Which solvable potential comes closest to a Martin-type power law for charmonium?

In the continuum in three dimensions, H = −0.625∇² + V(r), in GeV and GeV⁻¹, for two quarks of mass 1.6, with V(r) = 7r^(1/10) − 8. With n radial nodes, bound the levels (n = 0, ℓ = 3), (n = 2, ℓ = 1), (n = 3, ℓ = 0) and (n = 0, ℓ = 6) by pointwise comparison with solvable potentials. Errors, in brackets, are relative to the kinetic energy.

Bounds are rounded outwards (lower ones down, upper ones up). Errors and the gap come from the printed numbers.

Let U be V plus the centrifugal term. If U − W ≥ c everywhere, min–max puts each level above c plus W's level, and U − W ≤ c puts it below. Each c is proved in interval arithmetic, for rounded parameters. Only some of the forms tried are listed. On each side the last is the best, leaving aside any that barely improves on a simpler one. Errors are measured from the middle of the node count's interval.

For n = 0, ℓ = 3, U = 7r^(1/10) − 8 + 7.5/r², and a validated node count gives 0.66783 < E < 0.66784, with a kinetic energy near 0.413.
- The Coulomb form, W = 0.625[s(s − 1)/r² − b/r], has the level 0.625[−b²/(2n + 2s)²]. With s = 4 and b = 6.5: W = 7.5/r² − 4.0625/r and U − W ≥ 1.0347, tightest at r ≈ 4.9. Adding 0.625[−(6.5/8)²] ≈ −0.4126 gives E ≥ 0.622 (11%).
- The Pöschl–Teller form, W = 0.625[α²s(s − 1)/sinh²(αr) − α²b(b + 1) sech²(αr)], has the level 0.625[−α²(b − s − 2n)²] if b > s + 2n. With α = 0.15, s = 3.48 and b = 8.54: W = 0.121365/sinh²(0.15r) − 1.145694375 sech²(0.15r) and U − W ≥ 1.02424, tightest at r ≈ 3.5 and 6.5. Adding 0.625[−(0.15·5.06)²] ≈ −0.36005 gives E ≥ 0.6641 (0.90%).
- From below, the search found no gain from moving s away from 4 in the Coulomb form.
- The oscillator form, W = 0.625[s(s − 1)/r² + b²r²], has the level 0.625[b(4n + 2s + 1)]. With s = 4 and b = 0.147: W = 7.5/r² + 0.013505625r² and U − W ≤ −0.1074, tightest at r ≈ 5.5. Adding 0.625[0.147·9] ≈ 0.8269 gives E ≤ 0.720 (13%).
- The trigonometric Rosen–Morse form, W = 0.625[s(s − 1)α²/sin²(αr) − bα cot(αr)], has the level 0.625[−b²/(2n + 2s)² + α²(n + s)²] inside a wall at π/α. With α = 0.15, s = 4.85 and b = 7.47: W = 0.26258203125/sin²(0.15r) − 0.7003125 cot(0.15r) and U − W ≤ 0.71029, tightest at r ≈ 3.5. Adding 0.625[0.7275² − (7.47/9.7)²] ≈ −0.03988 gives E ≤ 0.6705 (0.65%).
- From above, the search found no gain from moving s away from 4 in the oscillator form.
The gap is 1.5%. This is how far the two best curves lie from U:
r | 2.7 | 3.9 | 5.3 | 6.9 | 8.8
probability inside r | 2% | 16% | 51% | 84% | 98%
Pöschl–Teller, below | 0.01135 | 0.00097 | 0.00169 | 0.00049 | 0.01790
trigonometric Rosen–Morse, above | 0.00827 | 0.00044 | 0.00119 | 0.00064 | 0.01330

For n = 2, ℓ = 1, U = 7r^(1/10) − 8 + 1.25/r², and a validated node count gives 0.8514 < E < 0.8515, with a kinetic energy near 0.421.
- Coulomb, with s = 2 and b = 6.5: W = 1.25/r² − 4.0625/r and U − W ≥ 1.0347, tightest at r ≈ 4.9. Adding 0.625[−(6.5/8)²] ≈ −0.4126 gives E ≥ 0.622 (55%).
- Pöschl–Teller, with α = 0.16, s = 1.59 and b = 9.31: W = 0.0150096/sinh²(0.16r) − 1.5357776 sech²(0.16r) and U − W ≥ 1.0393, tightest at r ≈ 1.5 and 8.5. Adding 0.625[−(0.16·3.72)²] ≈ −0.2214 gives E ≥ 0.817 (8.2%).
- Oscillator, with s = 2 and b = 0.106: W = 1.25/r² + 0.0070225r² and U − W ≤ 0.169, tightest at r ≈ 7.8. Adding 0.625[0.106·13] ≈ 0.8613 gives E ≤ 1.031 (43%).
- Trigonometric Rosen–Morse, with α = 0.16, s = 2.94 and b = 6.05: W = 0.0912576/sin²(0.16r) − 0.605 cot(0.16r) and U − W ≤ 0.7224, tightest at r ≈ 1.8 and 8.9. Adding 0.625[0.7904² − (6.05/9.88)²] ≈ 0.1561 gives E ≤ 0.879 (6.5%).

For n = 3, ℓ = 0, U = 7r^(1/10) − 8, and a validated node count gives 0.9442 < E < 0.9443, with a kinetic energy near 0.426.
- Pöschl–Teller, with α = 0.19, s = 0.75 and b = 8.97: W = −0.00423046875/sinh²(0.19r) − 2.01778468125 sech²(0.19r) and U − W ≥ 0.9664, tightest at r ≈ 0.62 and 8.6. Adding 0.625[−(0.19·2.22)²] ≈ −0.1112 gives E ≥ 0.855 (21%).
- Oscillator, with s = 1 and b = 0.0919: W = 0.00527850625r² and U − W ≤ 0.2927, tightest at r ≈ 9.1. Adding 0.625[0.0919·15] ≈ 0.8616 gives E ≤ 1.155 (49%).
- Trigonometric Rosen–Morse, with α = 0.17, s = 1.99 and b = 4.76: W = 0.03558493125/sin²(0.17r) − 0.50575 cot(0.17r) and U − W ≤ 0.7107, tightest at r ≈ 1.1 and 9.9. Adding 0.625[0.8483² − (4.76/9.98)²] ≈ 0.3076 gives E ≤ 1.019 (18%).

For n = 0, ℓ = 6, U = 7r^(1/10) − 8 + 26.25/r², and a validated node count gives 1.121821 < E < 1.121822, with a kinetic energy near 0.434.
- Coulomb, with s = 7 and b = 11.6: W = 26.25/r² − 7.25/r and U − W ≥ 1.5232, tightest at r ≈ 8.4. Adding 0.625[−(11.6/14)²] ≈ −0.4291 gives E ≥ 1.094 (6.4%).
- Pöschl–Teller, with α = 0.087, s = 6.06 and b = 15.3: W = 0.14505799275/sinh²(0.087r) − 1.17977056875 sech²(0.087r) and U − W ≥ 1.52446, tightest at r ≈ 6.6 and 10. Adding 0.625[−(0.087·9.24)²] ≈ −0.40389 gives E ≥ 1.1205 (0.30%).
- Oscillator, with s = 7 and b = 0.0943: W = 26.25/r² + 0.00555780625r² and U − W ≤ 0.2702, tightest at r ≈ 8.8. Adding 0.625[0.0943·15] ≈ 0.8841 gives E ≤ 1.155 (7.6%).
- Trigonometric Rosen–Morse, with α = 0.087, s = 8.49 and b = 13.7: W = 0.3008209168125/sin²(0.087r) − 0.7449375 cot(0.087r) and U − W ≤ 1.188601, tightest at r ≈ 11. Adding 0.625[0.73863² − (13.7/16.98)²] ≈ −0.065877 gives E ≤ 1.12273 (0.21%).

By these comparisons, the step from (n = 0, ℓ = 3) up to (n = 2, ℓ = 1) is between 0.146 and 0.215, which proves their order.